Contact wells on a network of wires

(a) A network has the vertices A, B, wires of lengths AB = 1, and one infinite lead at A. A continuous ψ on it has the energy ∫ψ′² − Σgᵢψ(i)², with g = (−1/2, 1/2) at the vertices. Enclose the lowest energy E₀.
(b) As in (a), with g = (−1/2, 3/2).
(c) As in (a), with g = (−1/2, 2).

Bounds are rounded outwards (lower ones down, upper ones up). Gaps and percentages come from the rounded numbers as printed.

(a) At fixed values v on the wells, the least ∫(ψ′² + κ²ψ²) is κv·Mv. A stretch of length L adds coth κL to M's diagonal at both ends and −1/sinh κL between them, and a half-line adds 1. So E₀ ≥ −κ² exactly when κM − diag g ≥ 0, and as no off-diagonal entry is positive it is enough that κ(Mv)ᵢ ≥ gᵢvᵢ for one positive v. Rational e^κ makes M rational.

κ = ln 3 gives (coth, 1/sinh) = (5/4, 3/4) for L = 1. With v = (1, 1),
  (3/2) ln 3 ≥ −1/2, as (Mv)₁ = 9/4 − 3/4 = 3/2
  (1/2) ln 3 ≥ 1/2, as (Mv)₂ = −3/4 + 5/4 = 1/2
so E₀ ≥ −ln²3 > −1.2070.

κ = ln(7/5) gives (coth, 1/sinh) = (37/12, 35/12) for L = 1. With v = (6, 11),
  −(91/12) ln(7/5) ≥ −3, as (Mv)₁ = 49/2 − 385/12 = −91/12
  (197/12) ln(7/5) ≥ 11/2, as (Mv)₂ = −35/2 + 407/12 = 197/12
so E₀ ≥ −ln²(7/5) > −0.1133.

κ = ln(4/3) gives (coth, 1/sinh) = (25/7, 24/7) for L = 1. Then v = (1, 2) has Mv = (−16/7, 26/7), and κv·Mv = (−16/7 + 52/7) ln(4/3) < −1/2 + 2 = Σgv². So E₀ ≤ −ln²(4/3) < −0.0827.

So −0.1133 ≤ E₀ ≤ −0.0827, a gap of 34% of |E₀|. Numerically (uncertified) E₀ ≈ −0.09053. On the same scale the lower bounds −1.2070 and −0.1133 miss it by 1233% and 25%, and the upper by 8.6%.

(b) κ = ln 8 gives (coth, 1/sinh) = (65/63, 16/63) for L = 1. With v = (1, 1),
  (16/9) ln 8 ≥ −1/2, as (Mv)₁ = 128/63 − 16/63 = 16/9
  (7/9) ln 8 ≥ 3/2, as (Mv)₂ = −16/63 + 65/63 = 7/9
so E₀ ≥ −ln²8 > −4.325.

κ = ln(9/2) gives (coth, 1/sinh) = (85/77, 36/77) for L = 1. With v = (1, 5),
  −(18/77) ln(9/2) ≥ −1/2, as (Mv)₁ = 162/77 − 180/77 = −18/77
  (389/77) ln(9/2) ≥ 15/2, as (Mv)₂ = −36/77 + 425/77 = 389/77
so E₀ ≥ −ln²(9/2) > −2.263.

κ = ln 4 gives (coth, 1/sinh) = (17/15, 8/15) for L = 1. Then v = (1, 3) has Mv = (8/15, 43/15), and κv·Mv = (8/15 + 43/5) ln 4 < −1/2 + 27/2 = Σgv². So E₀ ≤ −ln²4 < −1.921.

So −2.263 ≤ E₀ ≤ −1.921, a gap of 16% of |E₀|. Numerically (uncertified) E₀ ≈ −2.1832. On the same scale the lower bounds −4.325 and −2.263 miss it by 98% and 3.7%, and the upper by 12%.

(c) κ = ln 12 gives (coth, 1/sinh) = (145/143, 24/143) for L = 1. With v = (1, 1),
  (24/13) ln 12 ≥ −1/2, as (Mv)₁ = 288/143 − 24/143 = 24/13
  (11/13) ln 12 ≥ 2, as (Mv)₂ = −24/143 + 145/143 = 11/13
so E₀ ≥ −ln²12 > −6.18.

κ = ln 8 gives (coth, 1/sinh) = (65/63, 16/63) for L = 1. With v = (1, 4),
  (64/63) ln 8 ≥ −1/2, as (Mv)₁ = 128/63 − 64/63 = 64/63
  (244/63) ln 8 ≥ 8, as (Mv)₂ = −16/63 + 260/63 = 244/63
so E₀ ≥ −ln²8 > −4.33.

κ = ln 7 gives (coth, 1/sinh) = (25/24, 7/24) for L = 1. Then v = (1, 5) has Mv = (7/12, 59/12), and κv·Mv = (7/12 + 295/12) ln 7 < −1/2 + 50 = Σgv². So E₀ ≤ −ln²7 < −3.78.

So −4.33 ≤ E₀ ≤ −3.78, a gap of 14% of |E₀|. Numerically (uncertified) E₀ ≈ −3.967. On the same scale the lower bounds −6.18 and −4.33 miss it by 56% and 9.2%, and the upper by 4.7%.